An electron and a repulsive charge in a hard sphere with a rhombic field

In atomic units and without spin, H = ½p² + 1/r + 0.09(x² − y²) in the continuum ball r < 3, with ψ = 0 at its wall. Enclose E, the lowest level with L_z ≡ 1 mod 2, even parity in y and odd parity in z. Levels are counted within that sector.

Bounds are rounded outwards (lower ones and floors down, upper ones up). Gaps come from the printed numbers.

Split off U = 0.09(x² − y²), which is at least −0.81 in the ball. The rest separates, and local energies bound its first levels:
level | orbital (m) | at least | with U = −0.81
1 | 3d (1) | 2.382 | 1.572
2 | 5g (1) | 4.197 | 3.387
3 | 5g (3) | 4.197 | 3.387
4 | 4d (1) | 5.267 | 4.457

Try f = r²(3 − r)Y(2, 1), where Y(ℓ, m) are normalized spherical harmonics with Condon–Shortley signs, taken real and going as cos mφ.
  (x² − y²)Y(2, 1) = r²[(2/7)Y(2, 1) + (√42/21)Y(4, 3) − (√6/21)Y(4, 1)], and ⟨r²⟩ = 252/55.
With ⟨½p²⟩ = 2 and ⟨1/r⟩ = 1/2, E ≤ 2 + 0.5 + 0.11782 ≤ 2.618, and the variance is 1.565. Temple's bound E ≥ ⟨H⟩ − variance/(ρ − ⟨H⟩) needs a floor ρ under level 2 but above ⟨H⟩, and 3.387 is one.

To raise it, replace U by sU − 0.81(1 − s), so that every level rises with s. A floor ρ for one level then stays valid at larger s. There, each negative root of (H − ρ)v = μ(H − ρ)²v in a basis gives a floor ρ + 1/μ for one of the levels below (Lehmann). With 168 polynomials, and each s chosen beforehand from their Ritz values:
s | floor used | new floors, from level 1 | seconds, given the matrices
1 | 4.457 for level 4 | 2.478, 4.141, 4.353 | 0.06
With ρ = 4.141 as the floor for level 2, the single function f gives E ≥ 2.6178 − 1.565/1.523 ≥ 1.5. Two orthogonal functions, each normalized, do better:
function | row of H | row of H² | coefficient
r²(3 − r)Y(2, 1) | 2.61782, 0.64576 | 8.4180, 10.1991 | 5
r²(3 − r)(r − 21/10)Y(2, 1) | 0.64576, 6.07005 | 10.1991, 56.9955 | −1
That mixture has ⟨H⟩ ≈ 65.05795/26 ≈ 2.50223, ⟨H²⟩ ≈ 165.4545/26 ≈ 6.3636 and variance 0.102, so 2.439 ≤ E ≤ 2.503.

Lehmann's lower bound is Temple's for the best mixture. Here it and Ritz's upper bound use polynomials in r, x, y and z that vanish at the wall, and Δ ≈ 1.66 is the distance to level 2.
degree | functions | Lehmann from 3.387 | Lehmann from 4.141 | Ritz | gap/Δ | seconds, given the matrices
3 | 1 | 0.5 | 1.5 | 2.7 | 0.72 | 0.003
4 | 2 | 2.39 | 2.445 | 2.501 | 0.034 | 0.003
5 | 5 | 2.450 | 2.467 | 2.482 | 0.0090 | 0.003
6 | 8 | 2.4770 | 2.47783 | 2.47846 | 3.8e-4 | 0.003
7 | 14 | 2.47790 | 2.47821 | 2.47838 | 1.0e-4 | 0.004
9 | 30 | 2.4783473 | 2.47834865 | 2.47834940 | 4.5e-7 | 0.005

The best function has ⟨x² − y²⟩ ≈ 0.951 (f has 1.31), and its largest weights are 0.9948 on Y(2, 1), 0.0047 on Y(4, 3), 4.6e-4 on Y(4, 1), 8.1e-6 on Y(6, 5) and 3.7e-7 on Y(6, 1) (uncertified).

Scaling the applied field:
factor | steps in s | level 2's floor before | after | lower | upper
0.1 | 0 | 4.116 | 4.116 | 2.39332 | 2.39333
0.3 | 1 | 3.954 | 4.182 | 2.41359 | 2.41360
0.7 | 1 | 3.630 | 4.159 | 2.45178 | 2.45179
1 | 1 | 3.387 | 4.141 | 2.47834 | 2.47835
1.3 | 2 | 3.144 | 4.073 | 2.50311 | 2.50312